Ternary alloy on the pyrochlore lattice: how to share the energy among clusters

The infinite pyrochlore lattice has sites (0,0,0), (1,1,0), (1,0,1), (0,1,1), repeated with periods (2,2,0), (2,0,2) and (0,2,2), with metric R² = x² + y² + z². Each site holds an atom X, Y or Z. An X or Y has the energy −μ, and a pair of them has V, labelled by its symmetry class and species. Z has no energy.

class | R² | example | pairs per site
1 | 2 | (0,0,0) to (1,1,0) | 3
3 | 8 | (0,0,0) to (−2,2,0), no site at its midpoint | 3

Bound the ground-state energy per site, E₀, for (V₁_XX, V₁_YY, V₁_XY, V₃_XX, V₃_YY, V₃_XY, μ_X, μ_Y) = (6, −2, 1, 6, 2, 1, 8, 2), (4, 4, 3, 4, −2, −3, 8, 2) and (3, 1, 2, 1, 1, −1, 7, 3).

With θ and P the fractions of sites and of ordered pairs that hold those species, the energy per site is E = 3V₁_XX P₁_XX + 3V₁_YY P₁_YY + 6V₁_XY P₁_XY + 3V₃_XX P₃_XX + 3V₃_YY P₃_YY + 6V₃_XY P₃_XY − μ_X θ_X − μ_Y θ_Y. If a cluster's energy ε averages to E over its symmetry images, then E₀ ≥ min ε. Equal shares divide each coefficient by the number of such terms in the cluster. Optimized shares, from a linear program, move weight between terms that are congruent under the lattice's symmetries. Consistent marginals also allow differences of congruent products that are not in H, which average to zero too. Every bound is checked exactly on all states. The clusters need not be nested, and a site's letter also stands for its value.

sites | cluster | terms in θ_X, θ_Y, P₁_XX, P₁_YY, P₁_XY, P₃_XX, P₃_YY, P₃_XY | states up to symmetry
4 | a (2,−2,0), b (3,−1,0), c (0,0,0), d (1,1,0) | 4, 4, 2, 2, 4, 2, 2, 4 | 27
6 | a (1,1,0), b (2,2,0), c (1,0,1), d (3,2,1), e (2,0,2), f (3,1,2) | 6, 6, 6, 6, 12, 3, 3, 6 | 92
7 | a (0,0,0), b (1,1,0), c (2,2,0), d (1,0,1), e (0,1,1), f (2,0,2), g (0,2,2) | 7, 7, 9, 9, 18, 3, 3, 6 | 495

The 4-site cluster can be checked by hand. The table below lists its states up to symmetry, with their sums of the terms in θ_X, θ_Y, P₁_XX, P₁_YY, P₁_XY, P₃_XX, P₃_YY, P₃_XY, and their energies.
For (6, −2, 1, 6, 2, 1, 8, 2), equal shares for (θ_X, θ_Y, P₁_XX, P₁_YY, P₁_XY, P₃_XX, P₃_YY, P₃_XY) are (−2, −1/2, 9, −3, 3/2, 9, 3, 3/2), which gives ε₁ ≥ −9/2.
For (4, 4, 3, 4, −2, −3, 8, 2), equal shares are (−2, −1/2, 6, 6, 9/2, 6, −3, −9/2), which gives ε₂ ≥ −7.
For (3, 1, 2, 1, 1, −1, 7, 3), equal shares are (−7/4, −3/4, 9/2, 3/2, 3, 3/2, 3/2, −3/2), which gives ε₃ ≥ −4.

abcd | sums of its terms | 2ε₁ | 2ε₂ | 4ε₃
ZZZZ | 0, 0, 0, 0, 0, 0, 0, 0 | 0 | 0 | 0
ZZZX | 1, 0, 0, 0, 0, 0, 0, 0 | −4 | −4 | −7
ZZZY | 0, 1, 0, 0, 0, 0, 0, 0 | −1 | −1 | −3
ZZXX | 2, 0, 1, 0, 0, 0, 0, 0 | 10 | 4 | 4
ZZXY | 1, 1, 0, 0, 1, 0, 0, 0 | −2 | 4 | 2
ZZYY | 0, 2, 0, 1, 0, 0, 0, 0 | −8 | 10 | 0
ZXZX | 2, 0, 0, 0, 0, 1, 0, 0 | 10 | 4 | −8
ZXZY | 1, 1, 0, 0, 0, 0, 0, 1 | −2 | −14 | −16
ZXXZ | 2, 0, 0, 0, 0, 0, 0, 0 | −8 | −8 | −14
ZXXX | 3, 0, 1, 0, 0, 1, 0, 0 | 24 | 12 | 3
ZXXY | 2, 1, 0, 0, 1, 0, 0, 1 | −3 | −9 | −11
ZXYZ | 1, 1, 0, 0, 0, 0, 0, 0 | −5 | −5 | −10
ZXYX | 2, 1, 0, 0, 1, 1, 0, 0 | 12 | 12 | 1
ZXYY | 1, 2, 0, 1, 0, 0, 0, 1 | −9 | −3 | −13
ZYZY | 0, 2, 0, 0, 0, 0, 1, 0 | 4 | −8 | 0
ZYXX | 2, 1, 1, 0, 0, 0, 0, 1 | 12 | −6 | −5
ZYXY | 1, 2, 0, 0, 1, 0, 1, 0 | 3 | −3 | 5
ZYYZ | 0, 2, 0, 0, 0, 0, 0, 0 | −2 | −2 | −6
ZYYX | 1, 2, 0, 0, 1, 0, 0, 1 | 0 | −6 | −7
ZYYY | 0, 3, 0, 1, 0, 0, 1, 0 | −3 | 3 | 3
XXXX | 4, 0, 2, 0, 0, 2, 0, 0 | 56 | 32 | 20
XXXY | 3, 1, 1, 0, 1, 1, 0, 1 | 29 | 11 | 6
XXYY | 2, 2, 1, 1, 0, 0, 0, 2 | 8 | −4 | −8
XYXY | 2, 2, 0, 0, 2, 1, 1, 0 | 20 | 14 | 16
XYYX | 2, 2, 0, 0, 2, 0, 0, 2 | 2 | −10 | −8
XYYY | 1, 3, 0, 1, 1, 0, 1, 1 | −1 | −1 | 2
YYYY | 0, 4, 0, 2, 0, 0, 2, 0 | −4 | 8 | 12

For (6, −2, 1, 6, 2, 1, 8, 2), take species X where 9x + 7y + z ≡ 0 mod 24; species Z for 2, 8, 14, 16; otherwise species Y (24-site cell). Its moments (θ_X, θ_Y, P₁_XX, P₁_YY, P₁_XY, P₃_XX, P₃_YY, P₃_XY) are (1/8, 13/24, 0, 5/12, 1/36, 0, 5/24, 1/12), so E₀ ≤ −8/3. The table gives a lowest state of each cluster under equal shares, and its lower bounds. Gaps, in brackets, are relative to the ordering energy (a uniformly random configuration’s energy minus this one’s), 2 + 8/3 = 14/3. An entry “same” repeats the bound to its left.

sites | lowest state | equal | optimized | marginals
4 | ZXYY | −9/2 (39%) | same | same
6 | ZXXZZX | −4 (29%) | same | same
7 | YYZYYZY | −128/21 (73%) | −103/36 (4.2%) | −25/9 (2.4%)

So −25/9 ≤ E₀ ≤ −8/3. On 7 sites equal shares pick YYZYYZY, which, averaged over the cluster's symmetries, gives ⟨bʸ⟩ = 1 but ⟨cʸ⟩ = 1/3 (aˣ is 1 if a holds X, and otherwise 0), although these are congruent. On 7 sites optimized shares still allow ZZXZXYZ (1/4), ZYZYYYY (1/9), XZZZZZY (1/12), YZZYYYY (1/3) and YYZYYYY (2/9), which give ⟨bʸfˣ⟩ = 0 but ⟨bˣfʸ⟩ = 1/24.

For (4, 4, 3, 4, −2, −3, 8, 2), take species X at (0,0,0), (1,2,3); species Y at (1,0,1), (0,2,2), (0,0,4), (1,0,5); otherwise species Z, with periods (2,0,2), (0,4,0), (−2,2,4) (12-site cell). Its moments are (1/6, 1/3, 0, 1/18, 1/18, 0, 1/6, 1/6), so E₀ ≤ −13/3. Gaps, in brackets, are relative to the ordering energy, 13/3. Consistent marginals gain nothing over optimized shares on these clusters.

sites | lowest state | equal | optimized
4 | ZXZY | −7 (62%) | same
6 | ZXXYYZ | −19/3 (46%) | same
7 | XZXZZYY | −76/7 (151%) | −13/3

So E₀ = −13/3.

For (3, 1, 2, 1, 1, −1, 7, 3), take species Y at (0,−1,−1), (−1,0,−1), (0,−4,0), (0,0,0), (2,2,0), (3,−2,1), (1,0,1), (0,1,1), (4,1,1), (−2,3,1), (1,4,1), (−4,2,2), (−2,4,2), (2,4,2), (2,−3,3), (−3,2,3), (5,2,3), (4,3,3), (3,4,3), (2,5,3), (0,0,4), (4,0,4), (4,4,4), (2,−1,5), (1,0,5), (0,1,5), (−1,2,5); species X at (0,0,−4), (0,1,−3), (2,0,−2), (1,−2,−1), (3,0,−1), (1,2,−1), (0,3,−1), (4,3,−1), (−1,4,−1), (4,0,0), (−3,1,0), (−2,2,0), (4,4,0), (1,−4,1), (−2,−1,1), (2,−1,1), (−3,0,1), (3,2,1), (0,5,1), (0,−2,2), (0,2,2), (5,3,2), (−1,0,3), (3,0,3), (−2,1,3), (2,1,3), (0,3,3), (−1,4,3), (2,−2,4), (2,2,4), (2,3,5); otherwise species Z, with periods (6,6,0), (6,0,6), (0,6,6) (108-site cell). Its moments are (31/108, 1/4, 19/324, 7/81, 1/27, 1/54, 0, 29/216), so E₀ ≤ −41/18. Gaps, in brackets, are relative to the ordering energy, −2/3 + 41/18 = 29/18.

sites | lowest state | equal | optimized | marginals
4 | ZXZY | −4 (107%) | same | same
6 | ZXXZZX | −7/2 (76%) | same | same
7 | XZXZZXY | −31/7 (133%) | −123/52 (5.4%) | −33/14 (4.9%)

So −33/14 ≤ E₀ ≤ −41/18. On 7 sites equal shares pick XZXZZXY, which gives ⟨bˣ⟩ = 0 but ⟨cˣ⟩ = 2/3.

The linear programs for the two largest clusters took 0.05 s on 6 sites and 0.2 s on 7 sites.